The least nuclear charge that holds five bosons, three of charge −1 and two of charge −2

In the continuum, bosons of unit mass, three of charge −1 and two of charge −2, surround a fixed charge Z: H = Σ (pᵢ²/2 − Zqᵢ/rᵢ) + Σ qᵢqⱼ/rᵢⱼ, with qᵢ their charges' magnitudes. Bound Z*, the infimum of the Z at which the bottom E of its spectrum is an eigenvalue.

Bounds are rounded outwards (lower ones down, upper ones up). Gaps come from the printed bounds.

1. Lieb's argument. Let ψ be a normalizable ground state, and take the inner product of (H − E)ψ = 0 with rᵢψ, the weight being cut off far away if need be. The Hamiltonian without particle i is at least E, and the kinetic term is positive, as rp² + p²r > 0 by Hardy's inequality. So Σⱼ qᵢqⱼ⟨rᵢ/rᵢⱼ⟩ < Zqᵢ. Summed over any group, with rᵢ + rⱼ ≥ rᵢⱼ, this gives (Σq)² − Σq² < 2ZΣq. Taking in more and more of the particles:
Charge −2: Z > (4² − 2·4)/8 = 1
All particles: Z > (7² − (3 + 2·4))/14 = 19/7 ≥ 2.71

2. Adding the last particle. Multiply a lowest state of the others by e^(−ζr), whose normalized density has a potential nowhere above ζ. Symmetry needn't be imposed, as the lowest energy is always bosonic. The energy changes by at most ζ²/2 − (Z − 6)ζ for a charge −1 and ζ²/2 − 2(Z − 5)ζ for a charge −2. For Z > 6 each can be negative, so E lies below every threshold, and is an eigenvalue by the HVZ theorem.

Result: 2.71 ≤ Z* ≤ 6. Relative to the charge that makes it neutral, 7, the gaps are 71.4% (charge −2) and 47.0% (all particles).

At Z = 8, the best ζ in step 2 shows that removal costs I ≥ 2²/2 for a charge −1 and 6²/2 for a charge −2. The Hamiltonian without particle i is then at least E + Iᵢ, and step 1 sharpens to Σ Iᵢ⟨rᵢ⟩ < ZΣq − Σ qᵢqⱼ, over pairs. That gives 6⟨r⟩₁ + 36⟨r⟩₂ < 8·7 − 19 = 37, where the subscript is q. So the mean radii are below 6.17 and 1.03.

Second case. Bosons of unit mass, three of charge −1 and three of charge −2, surround a fixed charge Z: H = Σ (pᵢ²/2 − Zqᵢ/rᵢ) + Σ qᵢqⱼ/rᵢⱼ, with qᵢ their charges' magnitudes.

1. Lieb's argument.
Charge −2: Z > (6² − 3·4)/12 = 2
All particles: Z > (9² − (3 + 3·4))/18 = 11/3 ≥ 3.66

2. Adding the last particle. The energy changes by at most ζ²/2 − (Z − 8)ζ for a charge −1 and ζ²/2 − 2(Z − 7)ζ for a charge −2. For Z > 8 each can be negative, so E lies below every threshold, and is an eigenvalue by the HVZ theorem.

Result: 3.66 ≤ Z* ≤ 8. Relative to the charge that makes it neutral, 9, the gaps are 66.7% (charge −2) and 48.2% (all particles).

At Z = 10, the best ζ in step 2 shows that removal costs I ≥ 2²/2 for a charge −1 and 6²/2 for a charge −2. That gives 6⟨r⟩₁ + 54⟨r⟩₂ < 10·9 − 33 = 57, where the subscript is q. So the mean radii are below 9.5 and 1.06.

Third case. Bosons of unit mass, four of charge −1 and four of charge −2, surround a fixed charge Z: H = Σ (pᵢ²/2 − Zqᵢ/rᵢ) + Σ qᵢqⱼ/rᵢⱼ, with qᵢ their charges' magnitudes.

1. Lieb's argument.
Charge −2: Z > (8² − 4·4)/16 = 3
All particles: Z > (12² − (4 + 4·4))/24 = 31/6 ≥ 5.16

2. Adding the last particle. The energy changes by at most ζ²/2 − (Z − 11)ζ for a charge −1 and ζ²/2 − 2(Z − 10)ζ for a charge −2. For Z > 11 each can be negative, so E lies below every threshold, and is an eigenvalue by the HVZ theorem.

Result: 5.16 ≤ Z* ≤ 11. Relative to the charge that makes it neutral, 12, the gaps are 66.7% (charge −2) and 48.7% (all particles).

At Z = 13, the best ζ in step 2 shows that removal costs I ≥ 2²/2 for a charge −1 and 6²/2 for a charge −2. That gives 8⟨r⟩₁ + 72⟨r⟩₂ < 13·12 − 62 = 94, where the subscript is q. So the mean radii are below 11.8 and 1.31.

Fourth case. Bosons of unit mass, six of charge −1 and six of charge −2, surround a fixed charge Z: H = Σ (pᵢ²/2 − Zqᵢ/rᵢ) + Σ qᵢqⱼ/rᵢⱼ, with qᵢ their charges' magnitudes.

1. Lieb's argument.
Charge −2: Z > (12² − 6·4)/24 = 5
All particles: Z > (18² − (6 + 6·4))/36 = 49/6 ≥ 8.16

2. Adding the last particle. The energy changes by at most ζ²/2 − (Z − 17)ζ for a charge −1 and ζ²/2 − 2(Z − 16)ζ for a charge −2. For Z > 17 each can be negative, so E lies below every threshold, and is an eigenvalue by the HVZ theorem.

Result: 8.16 ≤ Z* ≤ 17. Relative to the charge that makes it neutral, 18, the gaps are 66.7% (charge −2) and 49.1% (all particles).

At Z = 19, the best ζ in step 2 shows that removal costs I ≥ 2²/2 for a charge −1 and 6²/2 for a charge −2. That gives 12⟨r⟩₁ + 108⟨r⟩₂ < 19·18 − 147 = 195, where the subscript is q. So the mean radii are below 16.3 and 1.81.